# A lower bound for every wave function made of electron pairs in fixed orbitals: two C–N π bonds of the molecule N#COC1C=C1

The molecule C₄H₃NO (SMILES N#COC1C=C1, with its heavy atoms numbered from the left). Bond lengths in Å: N–C2 1.14. We keep 4 electrons in 4 localized RHF/6-31G orbitals, and freeze the other 38. Filled in the mean field: 1 = π(N–C2), 2 = πz(N–C2). Empty: 3 = π*(N–C2), 4 = πz*(N–C2).

H = Σ h_pq E_pq + ½ Σ (pq|rs) (E_pq E_rs − δ_qr E_ps), where E_pq = a†_p↑ a_q↑ + a†_p↓ a_q↓. It is defined by these rounded integrals, in units of 5 millihartree, with h_pq = h_qp and (pq|rs) = (qp|rs) = (rs|pq). Any others are zero.
h11 = −394, h22 = −396, h33 = −309, h44 = −303, h13 = −20, h24 = −19
(11|11) = 105, (11|22) = 97, (11|33) = 106, (11|44) = 96, (22|22) = 107, (22|33) = 98, (22|44) = 104, (33|33) = 111, (33|44) = 101, (44|44) = 109
(12|12) = 4, (13|13) = 31, (14|14) = 3, (23|23) = 3, (24|24) = 30, (34|34) = 4
(11|13) = 6, (11|24) = 5, (22|13) = 7, (22|24) = 9, (33|13) = 3, (33|24) = 3, (44|13) = 1, (44|24) = 1
(12|23) = 1, (12|34) = 4, (13|24) = 25, (14|23) = 3

Proved bounds are rounded outwards, the gaps between them come from the printed numbers, and a number after “at most” is rounded up. Means, estimates and other approximate numbers below are rounded one at a time, so a list of them can miss its exact total in the last digit, and one that shows as zero may just be small.

Let E be the lowest energy of 4 electrons among states in which each of these orbitals is either empty or doubly occupied (seniority zero). They include perfect pairing, the antisymmetrized geminal power and pair coupled cluster in these orbitals, so a lower bound on E limits the expectation value of H in any of those wave functions.

## Pairs as hard-core bosons

Let b_p = a_p↓ a_p↑ and N_p = b_p†b_p, which is 0 or 1. The b of different orbitals commute, and b_p b_p† = 1 − N_p. On these states
H = Σ_p (2 h_pp + (pp|pp)) N_p + Σ_{p<q} (4 (pp|qq) − 2 K_pq) N_p N_q + Σ_{p<q} K_pq (b_p†b_q + b_q†b_p),
with K_pq = (pq|pq). Count departures from the mean-field state Φ by x_i = 1 − N_i for its filled orbitals and x_a = N_a for its empty ones. Then the first two sums are
D = −988 + 303 x1 + 305 x2 + 241 x3 + 237 x4 + 380 x1x2 − 362 x1x3 − 378 x1x4 − 386 x2x3 − 356 x2x4 + 396 x3x4

## A trial state

Moving a pair from i to a raises D by some Δ. If that were the only excitation, it would have the amplitude −t, with t = K/(Δ/2 + √(Δ²/4 + K²)), and would lower the energy by K t. These are the main ones.

| i → a | K | Δ | t | K t |
| --- | --- | --- | --- | --- |
| 1 → 3 | 31 | 182 | 0.1657 | 5.14 |
| 1 → 4 | 3 | 162 | 0.019 | 0.06 |
| 2 → 3 | 3 | 160 | 0.019 | 0.06 |
| 2 → 4 | 30 | 186 | 0.1573 | 4.72 |

Tuning the amplitudes numerically for the lowest energy gives
ψ = exp(−0.16 b3†b1 − 0.01 b4†b1 − 0.01 b3†b2 − 0.16 b4†b2) Φ.
Summing exactly over its 6 configurations gives ⟨x⟩ ≈ (0.025, 0.025, 0.025, 0.025). D has the mean −978.776 and the hops −19.099, both rounded up, so E ≤ −997.87.

## A nearly linear bound on D

The squares will need a positive multiple of each x, so first get rid of most of D's products. They are large, but they are nearly those of the square of the total charge. With y_i = −x_i and y_a = x_a, the sum Σ y is zero, so we may subtract (Σ λ_p y_p)(Σ y). That takes λ_p + λ_q from the coefficient of each y_p y_q, and λ_p from that of x_p, as x² = x. If every y_p y_q had the same coefficient, taking each λ to be half of it would remove them all. In general we tune the λ numerically for the best final bound, together with the bounds on the products that remain. That tuning allows the square of any combination of the b, or of the b†, and not only the simpler squares in the next section. Tuning the λ, with general squares and nothing rounded, reaches a lower bound of about −997.92 (computed, not proved). With
λ = (185, 189, 197, 193),
D = −988 + 118 x1 + 116 x2 + 44 x3 + 44 x4 + 6 x1x2 + 20 x1x3 + 26 x2x4 + 6 x3x4
Keep each positive product k_ia x_i x_a whose filled and empty orbitals are joined by a hop, and drop the other positive products.
That leaves
D ≥ −988 + 118 x1 + 116 x2 + 44 x3 + 44 x4 + 20 x1x3 + 26 x2x4

## Squares that vanish to first order

To first order in its amplitudes, a state like ψ is annihilated by B_i = b_i† + Σ_a t_ia b_a† and by B_a = b_a + Σ_i t_ia b_i. Subtract Σ z_p B_p†B_p from H. Subtract the square of b_i†b_a + t_ia too, with the weight k_ia, which uses up a kept product and costs k_ia t_ia². That removes the hop between i and a exactly if t_ia = K_ia/(z_i + z_a + k_ia). The squares of the B also contain z_p x_p + r_p (1 − x_p), where r_p = Σ_q z_q t_pq², which we round up, and the r are what lowers the bound. A hop c between two filled or two empty orbitals becomes a square when |c| (x_p + x_q) is added, so that is taken from the x too. The z should be as large as all this allows. Subtracting μ Σ y trades the filled orbitals' coefficients against the empty ones'. The numerically tuned value μ = −36 leaves room for
z = (80.8, 78.6, 78.9, 78.6)
B1 = b1† + (31/179.7) b3† + (3/159.4) b4†
B2 = b2† + (3/157.5) b3† + (30/183.2) b4†
B3 = b3 + (31/179.7) b1 + (3/157.5) b2
B4 = b4 + (3/159.4) b1 + (30/183.2) b2

The squares' cross terms also change the hops between two filled or two empty orbitals, to c = K_pq − Σ_s z_s t_ps t_qs. The table below adds up their unrounded sizes for each orbital, and rounds up. The c are about
3.50 for 1–2, 3.49 for 3–4

| orbital | coefficient of x, with μ | z | r | sizes of its leftover hops | what is left |
| --- | --- | --- | --- | --- | --- |
| 1 | 82 | 80.8 | 2.376 | 3.5 | 0.076 |
| 2 | 80 | 78.6 | 2.137 | 3.5 | 0.037 |
| 3 | 80 | 78.9 | 2.434 | 3.5 | 0.034 |
| 4 | 80 | 78.6 | 2.137 | 3.5 | 0.037 |

No leftover is negative. The terms k t² add up to at most 1.293. Hence E ≥ −988 − 2.376 − 2.137 − 2.434 − 2.137 − 1.293 = −998.377.

The lower bound is at most 0.51 below the upper bound. Evaluating each nonnegative part in ψ shows where that slack lies.

| part | slack |
| --- | --- |
| the squares for the filled orbitals | 0.03 |
| the squares for the empty orbitals | 0.03 |
| the squares for the leftover hops | 0.39 |
| the squares of the b_i†b_a + t | 0.04 |
| the products that were dropped or bounded | 0.01 |
| the leftover terms in x, and rounding | 0.01 |

## Putting the other hops to work

A hop K between two filled or two empty orbitals was paid for by the plain square of b_p + b_q or its adjoint, which doesn't vanish on ψ. Use the square of B_p + B_q instead. It pays for part of the main hops as well, and should win back up to about K Σ_s (t_ps + t_qs)².

| hop | K | estimated gain |
| --- | --- | --- |
| 1–2 | 4 | 0.28 |
| 3–4 | 4 | 0.28 |

Do this for 1–2 and 3–4. So subtract Σ Z_pq B_p†B_q, where the matrix Z has z on its diagonal and these K off it, and is positive definite. The amplitudes must now solve Σ_j Z_ij t_ja + Σ_b t_ib Z_ba + k_ia t_ia = K_ia, and r_p = Σ t_pq Z_qs t_sp. With μ = −36, take
z = (83.8, 81.6, 81.9, 81.6)
B1 = b1† + 0.1665 b3† + 0.0103 b4†
B2 = b2† + 0.0104 b3† + 0.1581 b4†
B3 = b3 + 0.1665 b1 + 0.0104 b2
B4 = b4 + 0.0103 b1 + 0.1581 b2

The squares' cross terms also change the hops between two filled or two empty orbitals, to c = K_pq − Z_pq − Σ t_ps Z_su t_uq. The table below adds up their unrounded sizes for each orbital, and rounds up. The c are about
−0.38 for 1–2, −0.38 for 3–4

| orbital | coefficient of x, with μ | z | r | sizes of its leftover hops | what is left |
| --- | --- | --- | --- | --- | --- |
| 1 | 82 | 83.8 | 2.293 | 0.39 | 0.103 |
| 2 | 80 | 81.6 | 2.062 | 0.39 | 0.072 |
| 3 | 80 | 81.9 | 2.346 | 0.39 | 0.056 |
| 4 | 80 | 81.6 | 2.062 | 0.39 | 0.072 |

No leftover is negative. Rounding the amplitudes leaves hops between filled and empty orbitals whose sizes add up to at most 0.01. The terms k t² add up to at most 1.205. Hence E ≥ −988 − 2.293 − 2.062 − 2.346 − 2.062 − 0.01 − 1.205 = −997.978.

The lower bound is at most 0.11 below the upper bound. Evaluating each nonnegative part in ψ shows where that slack lies.

| part | slack |
| --- | --- |
| the squares for the filled orbitals | 0.01 |
| the squares for the empty orbitals | 0.01 |
| the squares for the leftover hops | 0.03 |
| the squares of the b_i†b_a + t | 0.03 |
| the products that were dropped or bounded | 0.01 |
| the leftover terms in x, and rounding | 0.02 |

## Testing a natural-orbital functional

Piris's functional PNOF7 prescribes the means of x_p x_q and b_p†b_q directly, without a wave function. Pair the orbitals as 1–3 and 2–4, and let φ_p = √(⟨x_p⟩(1 − ⟨x_p⟩)). The two orbitals of a pair are excited together, with ⟨b_i†b_a⟩ = −φ_i. Orbitals of different pairs are excited independently, and yet have ⟨b_p†b_q⟩ = −φ_p φ_q. With ⟨x⟩ = 0.03 and 0.028 for the pairs, which is near its minimum, and 0 for any other orbital, its energy is about −998.58. That is below the bound, so no paired state has these means, and some part of the proof must be negative for them.

| part | value for PNOF7 |
| --- | --- |
| the squares for the filled orbitals | −0.38 |
| the squares for the empty orbitals | −0.38 |
| the squares for the leftover hops | 0.09 |
| the squares of the b_i†b_a + t | 0.04 |
| the products that were dropped or bounded | 0.01 |
| the leftover terms in x, and rounding | 0.02 |

## Is the true ground state paired?

Now allow any state, and let E′ be the lowest energy of all. Diagonalizing numerically gives E′ ≈ −1002.989. That is below the lower bound on E, which suggests that the answer is no, but isn't a proof.

H is small enough to diagonalize numerically, so we use the ground state and its energy to choose a short trial state, allowing up to six configurations and 20 determinants in all. For an upper bound, mix these configurations, where |2200⟩ means a†_1↑ a†_1↓ a†_2↑ a†_2↓ acting on the vacuum, and so on:
φ1 = |2200⟩
φ2 = |↑↑↓↓⟩ + |↑↓↑↓⟩ − 2|↑↓↓↑⟩ − 2|↓↑↑↓⟩ + |↓↑↓↑⟩ + |↓↓↑↑⟩
φ3 = |0220⟩
φ4 = |2002⟩
The determinant |2200⟩ has the energy −2·394 − 2·396 + 105 + 107 + 4·97 − 2·4 = −988. By the Slater–Condon rules, the lower triangle of ⟨φi|H + 988|φj⟩ is
φ1: 0
φ2: −150, 2598
φ3: 31, −126, 182
φ4: 30, −126, 0, 186
Take ψ′ = 20 φ1 + φ2 − 3 φ3 − 2 φ4. Then ⟨ψ′|H + 988|ψ′⟩ = −5880 and ⟨ψ′|ψ′⟩ = 425, so E′ ≤ −988 − 5880/425 ≤ −1001.83.

That is below the bound on E, so every paired wave function in these orbitals misses the true energy by at least 3.85.

## Result

So, rounding outwards, −997.98 ≤ E ≤ −997.87 is proved for this Hamiltonian. The window is 0.11 wide (about 0.55 millihartree), against the 9.87 by which the upper bound lies below the mean-field determinant. Diagonalizing in floating point gives E ≈ −997.88, which isn't part of the proof.

# The same method for two C–N π bonds of the molecule N#COC1C=C1 with its N–C2 bond stretched to 1.55 Å

The molecule C₄H₃NO (SMILES N#COC1C=C1, with its heavy atoms numbered from the left), with its N–C2 bond stretched from 1.14 to 1.55 Å. We keep 4 electrons in 4 localized RHF/6-31G orbitals, and freeze the other 38. Filled in the mean field: 1 = π(N–C2), 2 = πz(N–C2). Empty: 3 = π*(N–C2), 4 = πz*(N–C2).

H = Σ h_pq E_pq + ½ Σ (pq|rs) (E_pq E_rs − δ_qr E_ps), where E_pq = a†_p↑ a_q↑ + a†_p↓ a_q↓. It is defined by these rounded integrals, in units of 5 millihartree, with h_pq = h_qp and (pq|rs) = (qp|rs) = (rs|pq). Any others are zero.
h11 = −337, h22 = −355, h33 = −300, h44 = −271, h13 = −40, h24 = −29
(11|11) = 91, (11|22) = 87, (11|33) = 94, (11|44) = 83, (22|22) = 107, (22|33) = 90, (22|44) = 82, (33|33) = 101, (33|44) = 89, (44|44) = 102
(12|12) = 4, (13|13) = 33, (14|14) = 3, (23|23) = 3, (24|24) = 23, (34|34) = 4
(11|13) = 4, (11|24) = 4, (22|13) = 19, (22|24) = 20, (33|13) = 3, (33|24) = 4, (44|13) = −12, (44|24) = −10
(12|23) = 2, (12|34) = 3, (13|24) = 22, (14|23) = 2, (14|34) = −1

Let E be the lowest energy of 4 electrons among states in which each of these orbitals is either empty or doubly occupied (seniority zero).

## Pairs as hard-core bosons

On these states
H = Σ_p (2 h_pp + (pp|pp)) N_p + Σ_{p<q} (4 (pp|qq) − 2 K_pq) N_p N_q + Σ_{p<q} K_pq (b_p†b_q + b_q†b_p),
with K_pq = (pq|pq). Count departures from the mean-field state Φ by x_i = 1 − N_i for its filled orbitals and x_a = N_a for its empty ones. Then the first two sums are
D = −846 + 243 x1 + 263 x2 + 165 x3 + 168 x4 + 340 x1x2 − 310 x1x3 − 326 x1x4 − 354 x2x3 − 282 x2x4 + 348 x3x4

## A trial state

| i → a | K | Δ | t | K t |
| --- | --- | --- | --- | --- |
| 1 → 3 | 33 | 98 | 0.30534 | 10.08 |
| 1 → 4 | 3 | 85 | 0.035 | 0.11 |
| 2 → 3 | 3 | 74 | 0.040 | 0.12 |
| 2 → 4 | 23 | 149 | 0.151 | 3.47 |

Tuning the amplitudes numerically for the lowest energy gives
ψ = exp(−0.3 b3†b1 − 0.01 b4†b1 − 0.02 b3†b2 − 0.15 b4†b2) Φ.
Summing exactly over its 6 configurations gives ⟨x⟩ ≈ (0.083, 0.022, 0.083, 0.022). D has the mean −834.58 and the hops −24.97, both rounded up, so E ≤ −859.55.

## A nearly linear bound on D

With y_i = −x_i and y_a = x_a, the sum Σ y is zero, so we may subtract (Σ λ_p y_p)(Σ y). Tuning the λ, with general squares and nothing rounded, reaches a lower bound of about −859.64 (computed, not proved). With
λ = (146, 190, 164, 180),
D = −846 + 97 x1 + 73 x2 + x3 − 12 x4 + 4 x1x2 + 88 x2x4 + 4 x3x4
Keep each positive product k_ia x_i x_a whose filled and empty orbitals are joined by a hop, and drop the other positive products.
That leaves
D ≥ −846 + 97 x1 + 73 x2 + x3 − 12 x4 + 88 x2x4

## Squares that vanish to first order

Subtract Σ z_p B_p†B_p from H. Subtract the square of b_i†b_a + t_ia too, with the weight k_ia, which uses up a kept product and costs k_ia t_ia². That removes the hop between i and a exactly if t_ia = K_ia/(z_i + z_a + k_ia). The numerically tuned value μ = −42 leaves room for
z = (56.5, 28.5, 45.7, 27.6)
B1 = b1† + (33/102.2) b3† + (3/84.1) b4†
B2 = b2† + (3/74.2) b3† + (23/144.1) b4†
B3 = b3 + (33/102.2) b1 + (3/74.2) b2
B4 = b4 + (3/84.1) b1 + (23/144.1) b2

The squares' cross terms also change the hops between two filled or two empty orbitals, to c = K_pq − Σ_s z_s t_ps t_qs. The table below adds up their unrounded sizes for each orbital, and rounds up. The c are about
3.25 for 1–2, 3.17 for 3–4

| orbital | coefficient of x, with μ | z | r | sizes of its leftover hops | what is left |
| --- | --- | --- | --- | --- | --- |
| 1 | 55 | 56.5 | 4.8 | 3.25 | 0.05 |
| 2 | 31 | 28.5 | 0.778 | 3.25 | 0.028 |
| 3 | 43 | 45.7 | 5.938 | 3.17 | 0.068 |
| 4 | 30 | 27.6 | 0.798 | 3.17 | 0.028 |

No leftover is negative. The terms k t² add up to at most 2.242. Hence E ≥ −846 − 4.8 − 0.778 − 5.938 − 0.798 − 2.242 = −860.556.

The lower bound is at most 1.01 below the upper bound.

| part | slack |
| --- | --- |
| the squares for the filled orbitals | 0.09 |
| the squares for the empty orbitals | 0.07 |
| the squares for the leftover hops | 0.75 |
| the squares of the b_i†b_a + t | 0.06 |
| the products that were dropped or bounded | 0.01 |
| the leftover terms in x, and rounding | 0.01 |
| rounding of the total and of the rows above | 0.02 |

## Putting the other hops to work

A hop K between two filled or two empty orbitals was paid for by the plain square of b_p + b_q or its adjoint, which doesn't vanish on ψ. Use the square of B_p + B_q instead.

| hop | K | estimated gain |
| --- | --- | --- |
| 1–2 | 4 | 0.68 |
| 3–4 | 4 | 0.67 |

Do this for 1–2 and 3–4. So subtract Σ Z_pq B_p†B_q, where the matrix Z has z on its diagonal and these K off it, and is positive definite. The amplitudes must now solve Σ_j Z_ij t_ja + Σ_b t_ib Z_ba + k_ia t_ia = K_ia, and r_p = Σ t_pq Z_qs t_sp. With μ = −43, take
z = (58.1, 30.2, 49, 31.2)
B1 = b1† + 0.3071 b3† + 0.013 b4†
B2 = b2† + 0.0146 b3† + 0.1532 b4†
B3 = b3 + 0.3071 b1 + 0.0146 b2
B4 = b4 + 0.013 b1 + 0.1532 b2

The squares' cross terms also change the hops between two filled or two empty orbitals, to c = K_pq − Z_pq − Σ t_ps Z_su t_uq. The table below adds up their unrounded sizes for each orbital, and rounds up. The c are about
−0.47 for 1–2, −0.49 for 3–4

| orbital | coefficient of x, with μ | z | r | sizes of its leftover hops | what is left |
| --- | --- | --- | --- | --- | --- |
| 1 | 54 | 58.1 | 4.659 | 0.48 | 0.079 |
| 2 | 30 | 30.2 | 0.761 | 0.48 | 0.081 |
| 3 | 44 | 49 | 5.522 | 0.49 | 0.032 |
| 4 | 31 | 31.2 | 0.735 | 0.49 | 0.045 |

No leftover is negative. Rounding the amplitudes leaves hops between filled and empty orbitals whose sizes add up to at most 0.007. The terms k t² add up to at most 2.066. Hence E ≥ −846 − 4.659 − 0.761 − 5.522 − 0.735 − 0.007 − 2.066 = −859.75.

The lower bound is at most 0.20 below the upper bound.

| part | slack |
| --- | --- |
| the squares for the filled orbitals | 0.01 |
| the squares for the empty orbitals | 0.01 |
| the squares for the leftover hops | 0.09 |
| the squares of the b_i†b_a + t | 0.05 |
| the products that were dropped or bounded | 0.01 |
| the leftover terms in x, and rounding | 0.02 |
| rounding of the total and of the rows above | 0.01 |

## Testing a natural-orbital functional

Piris's functional PNOF7 prescribes the means of x_p x_q and b_p†b_q directly, without a wave function. Pair the orbitals as 1–3 and 2–4, and let φ_p = √(⟨x_p⟩(1 − ⟨x_p⟩)). With ⟨x⟩ = 0.094 and 0.03 for the pairs, which is near its minimum, and 0 for any other orbital, its energy is about −860.80. That is below the bound, so no paired state has these means, and some part of the proof must be negative for them.

| part | value for PNOF7 |
| --- | --- |
| the squares for the filled orbitals | −0.71 |
| the squares for the empty orbitals | −0.70 |
| the squares for the leftover hops | 0.21 |
| the squares of the b_i†b_a + t | 0.11 |
| the products that were dropped or bounded | 0.02 |
| the leftover terms in x, and rounding | 0.02 |

## Is the true ground state paired?

Now allow any state, and let E′ be the lowest energy of all. Diagonalizing numerically gives E′ ≈ −866.143. That is below the lower bound on E, which suggests that the answer is no, but isn't a proof.

H is small enough to diagonalize numerically, so we use the ground state and its energy to choose a short trial state, allowing up to six configurations and 20 determinants in all. For an upper bound, mix these configurations, where |2↑0↓⟩ means a†_1↑ a†_1↓ a†_2↑ a†_4↓ acting on the vacuum, and so on:
φ1 = |2200⟩
φ2 = |↑↑↓↓⟩ + |↑↓↑↓⟩ − 2|↑↓↓↑⟩ − 2|↓↑↑↓⟩ + |↓↑↓↑⟩ + |↓↓↑↑⟩
φ3 = |0220⟩
φ4 = |2002⟩
φ5 = |2↑0↓⟩ − |2↓0↑⟩
The determinant |2200⟩ has the energy −2·337 − 2·355 + 91 + 107 + 4·87 − 2·4 = −846. By the Slater–Condon rules, the lower triangle of ⟨φi|H + 846|φj⟩ is
φ1: 0
φ2: −132, 1608
φ3: 33, −114, 98
φ4: 23, −114, 0, 149
φ5: −2, 186, 0, −62, 150
Take ψ′ = 20 φ1 + φ2 − 5 φ3 − 3 φ4 − 2 φ5. Then ⟨ψ′|H + 846|ψ′⟩ = −8145 and ⟨ψ′|ψ′⟩ = 454, so E′ ≤ −846 − 8145/454 ≤ −863.94.

That is below the bound on E, so every paired wave function in these orbitals misses the true energy by at least 4.19.

## Result

So −859.75 ≤ E ≤ −859.55 is proved for this Hamiltonian. The window is 0.20 wide (about 1.0 millihartree), against the 13.55 by which the upper bound lies below the mean-field determinant. Diagonalizing in floating point gives E ≈ −859.56, which isn't part of the proof.

# The same method for 4 electrons in 4 orbitals of the molecule N#COC1C=C1 with its N–C2 bond stretched to 2.15 Å

The molecule C₄H₃NO (SMILES N#COC1C=C1, with its heavy atoms numbered from the left), with its N–C2 bond stretched from 1.14 to 2.15 Å. Bond lengths in Å: C2–O 1.27. We keep 4 electrons in 4 localized RHF/6-31G orbitals, and freeze the other 38. Filled in the mean field: 1 = π(N–C2), 2 = pz(N). Empty: 3 = π*(N–C2), 4 = πz*(C2–O).

H = Σ h_pq E_pq + ½ Σ (pq|rs) (E_pq E_rs − δ_qr E_ps), where E_pq = a†_p↑ a_q↑ + a†_p↓ a_q↓. It is defined by these rounded integrals, in units of 5 millihartree, with h_pq = h_qp and (pq|rs) = (qp|rs) = (rs|pq). Any others are zero.
h11 = −316, h22 = −373, h33 = −258, h44 = −195, h13 = −77, h24 = 24
(11|11) = 86, (11|22) = 90, (11|33) = 81, (11|44) = 64, (22|22) = 129, (22|33) = 73, (22|44) = 48, (33|33) = 91, (33|44) = 86, (44|44) = 112
(12|12) = 4, (13|13) = 34, (14|14) = 2, (23|23) = 2, (24|24) = 4, (34|34) = 4
(11|13) = 14, (11|24) = −5, (22|13) = 33, (22|24) = −14, (33|13) = −7, (33|24) = 1, (44|13) = −25, (44|24) = 8
(12|23) = 3, (12|34) = −1, (13|24) = −9, (14|23) = −1, (14|34) = −2

Let E be the lowest energy of 4 electrons among states in which each of these orbitals is either empty or doubly occupied (seniority zero).

## Pairs as hard-core bosons

On these states
H = Σ_p (2 h_pp + (pp|pp)) N_p + Σ_{p<q} (4 (pp|qq) − 2 K_pq) N_p N_q + Σ_{p<q} K_pq (b_p†b_q + b_q†b_p),
with K_pq = (pq|pq). Count departures from the mean-field state Φ by x_i = 1 − N_i for its filled orbitals and x_a = N_a for its empty ones. Then the first two sums are
D = −811 + 194 x1 + 265 x2 + 119 x3 + 158 x4 + 352 x1x2 − 256 x1x3 − 252 x1x4 − 288 x2x3 − 184 x2x4 + 336 x3x4

## A trial state

| i → a | K | Δ | t | K t |
| --- | --- | --- | --- | --- |
| 1 → 3 | 34 | 57 | 0.4666 | 15.86 |
| 1 → 4 | 2 | 100 | 0.020 | 0.04 |
| 2 → 3 | 2 | 96 | 0.021 | 0.04 |
| 2 → 4 | 4 | 239 | 0.017 | 0.07 |

Tuning the amplitudes numerically for the lowest energy gives
ψ = exp(−0.47 b3†b1 − 0.02 b4†b2) Φ.
Summing exactly over its 4 configurations gives ⟨x⟩ ≈ (0.181, 0.000, 0.181, 0.000). D has the mean −800.58 and the hops −26.33, both rounded up, so E ≤ −826.91.

## A nearly linear bound on D

With y_i = −x_i and y_a = x_a, the sum Σ y is zero, so we may subtract (Σ λ_p y_p)(Σ y). Tuning the λ, with general squares and nothing rounded, reaches a lower bound of about −826.93 (computed, not proved). With
λ = (123, 155, 133, 129),
D = −811 + 71 x1 + 110 x2 − 14 x3 + 29 x4 + 74 x1x2 + 100 x2x4 + 74 x3x4
Keep each positive product k_ia x_i x_a whose filled and empty orbitals are joined by a hop, and drop the other positive products.
That leaves
D ≥ −811 + 71 x1 + 110 x2 − 14 x3 + 29 x4 + 100 x2x4

## Squares that vanish to first order

Subtract Σ z_p B_p†B_p from H. Subtract the square of b_i†b_a + t_ia too, with the weight k_ia, which uses up a kept product and costs k_ia t_ia². That removes the hop between i and a exactly if t_ia = K_ia/(z_i + z_a + k_ia). The numerically tuned value μ = −43 leaves room for
z = (33.1, 63.3, 33.8, 68.3)
B1 = b1† + (34/66.9) b3† + (2/101.4) b4†
B2 = b2† + (2/97.1) b3† + (4/231.6) b4†
B3 = b3 + (34/66.9) b1 + (2/97.1) b2
B4 = b4 + (2/101.4) b1 + (4/231.6) b2

The squares' cross terms also change the hops between two filled or two empty orbitals, to c = K_pq − Σ_s z_s t_ps t_qs. The table below adds up their unrounded sizes for each orbital, and rounds up. The c are about
3.62 for 1–2, 3.65 for 3–4

| orbital | coefficient of x, with μ | z | r | sizes of its leftover hops | what is left |
| --- | --- | --- | --- | --- | --- |
| 1 | 28 | 33.1 | 8.757 | 3.63 | 0.027 |
| 2 | 67 | 63.3 | 0.035 | 3.63 | 0.105 |
| 3 | 29 | 33.8 | 8.577 | 3.65 | 0.127 |
| 4 | 72 | 68.3 | 0.032 | 3.65 | 0.082 |

No leftover is negative. The terms k t² add up to at most 0.03. Hence E ≥ −811 − 8.757 − 0.035 − 8.577 − 0.032 − 0.03 = −828.431.

The lower bound is at most 1.53 below the upper bound.

| part | slack |
| --- | --- |
| the squares for the filled orbitals | 0.07 |
| the squares for the empty orbitals | 0.08 |
| the squares for the leftover hops | 1.32 |
| the squares of the b_i†b_a + t | 0.00 |
| the products that were dropped or bounded | 0.01 |
| the leftover terms in x, and rounding | 0.03 |
| rounding of the total and of the rows above | 0.02 |

## Putting the other hops to work

A hop K between two filled or two empty orbitals was paid for by the plain square of b_p + b_q or its adjoint, which doesn't vanish on ψ. Use the square of B_p + B_q instead.

| hop | K | estimated gain |
| --- | --- | --- |
| 1–2 | 4 | 1.12 |
| 3–4 | 4 | 1.12 |

Do this for 1–2 and 3–4. So subtract Σ Z_pq B_p†B_q, where the matrix Z has z on its diagonal and these K off it, and is positive definite. The amplitudes must now solve Σ_j Z_ij t_ja + Σ_b t_ib Z_ba + k_ia t_ia = K_ia, and r_p = Σ t_pq Z_qs t_sp. With μ = −42, take
z = (36.7, 67.9, 35.9, 70.9)
B1 = b1† + 0.4683 b3† + 0.0006 b4†
B2 = b2† + 0.0006 b3† + 0.0167 b4†
B3 = b3 + 0.4683 b1 + 0.0006 b2
B4 = b4 + 0.0006 b1 + 0.0167 b2

The squares' cross terms also change the hops between two filled or two empty orbitals, to c = K_pq − Z_pq − Σ t_ps Z_su t_uq. The table below adds up their unrounded sizes for each orbital, and rounds up. The c are about
−0.04 for 1–2, −0.04 for 3–4

| orbital | coefficient of x, with μ | z | r | sizes of its leftover hops | what is left |
| --- | --- | --- | --- | --- | --- |
| 1 | 29 | 36.7 | 7.876 | 0.05 | 0.126 |
| 2 | 68 | 67.9 | 0.02 | 0.05 | 0.07 |
| 3 | 28 | 35.9 | 8.051 | 0.05 | 0.101 |
| 4 | 71 | 70.9 | 0.02 | 0.05 | 0.07 |

No leftover is negative. Rounding the amplitudes leaves hops between filled and empty orbitals whose sizes add up to at most 0.018. The terms k t² add up to at most 0.028. Hence E ≥ −811 − 7.876 − 0.02 − 8.051 − 0.02 − 0.018 − 0.028 = −827.013.

The lower bound is at most 0.11 below the upper bound.

| part | slack |
| --- | --- |
| the squares for the filled orbitals | 0.00 |
| the squares for the empty orbitals | 0.00 |
| the squares for the leftover hops | 0.02 |
| the squares of the b_i†b_a + t | 0.00 |
| the products that were dropped or bounded | 0.01 |
| the leftover terms in x, and rounding | 0.07 |
| rounding of the total and of the rows above | 0.01 |

## Is the true ground state paired?

Now allow any state, and let E′ be the lowest energy of all. Diagonalizing numerically gives E′ ≈ −831.088. That is below the lower bound on E, which suggests that the answer is no, but isn't a proof.

H is small enough to diagonalize numerically, so we use the ground state and its energy to choose a short trial state, allowing up to six configurations and 20 determinants in all. For an upper bound, mix these configurations, where |↑2↓0⟩ means a†_1↑ a†_2↑ a†_2↓ a†_3↓ acting on the vacuum, and so on:
φ1 = |2200⟩
φ2 = |0220⟩
φ3 = |↑2↓0⟩ − |↓2↑0⟩
φ4 = |↑↑↓↓⟩ − |↑↓↓↑⟩ − |↓↑↑↓⟩ + |↓↓↑↑⟩
The determinant |2200⟩ has the energy −2·316 − 2·373 + 86 + 129 + 4·90 − 2·4 = −811. By the Slater–Condon rules, the lower triangle of ⟨φi|H + 811|φj⟩ is
φ1: 0
φ2: 34, 57
φ3: 0, −42, 110
φ4: 34, 34, −24, 572
Take ψ′ = 20 φ1 − 10 φ2 − 3 φ3 − φ4. Then ⟨ψ′|H + 811|ψ′⟩ = −9682 and ⟨ψ′|ψ′⟩ = 522, so E′ ≤ −811 − 9682/522 ≤ −829.54.

That is below the bound on E, so every paired wave function in these orbitals misses the true energy by at least 2.52.

## Result

So, rounding outwards, −827.02 ≤ E ≤ −826.91 is proved for this Hamiltonian. The window is 0.11 wide (about 0.55 millihartree), against the 15.91 by which the upper bound lies below the mean-field determinant. Diagonalizing in floating point gives E ≈ −826.93, which isn't part of the proof.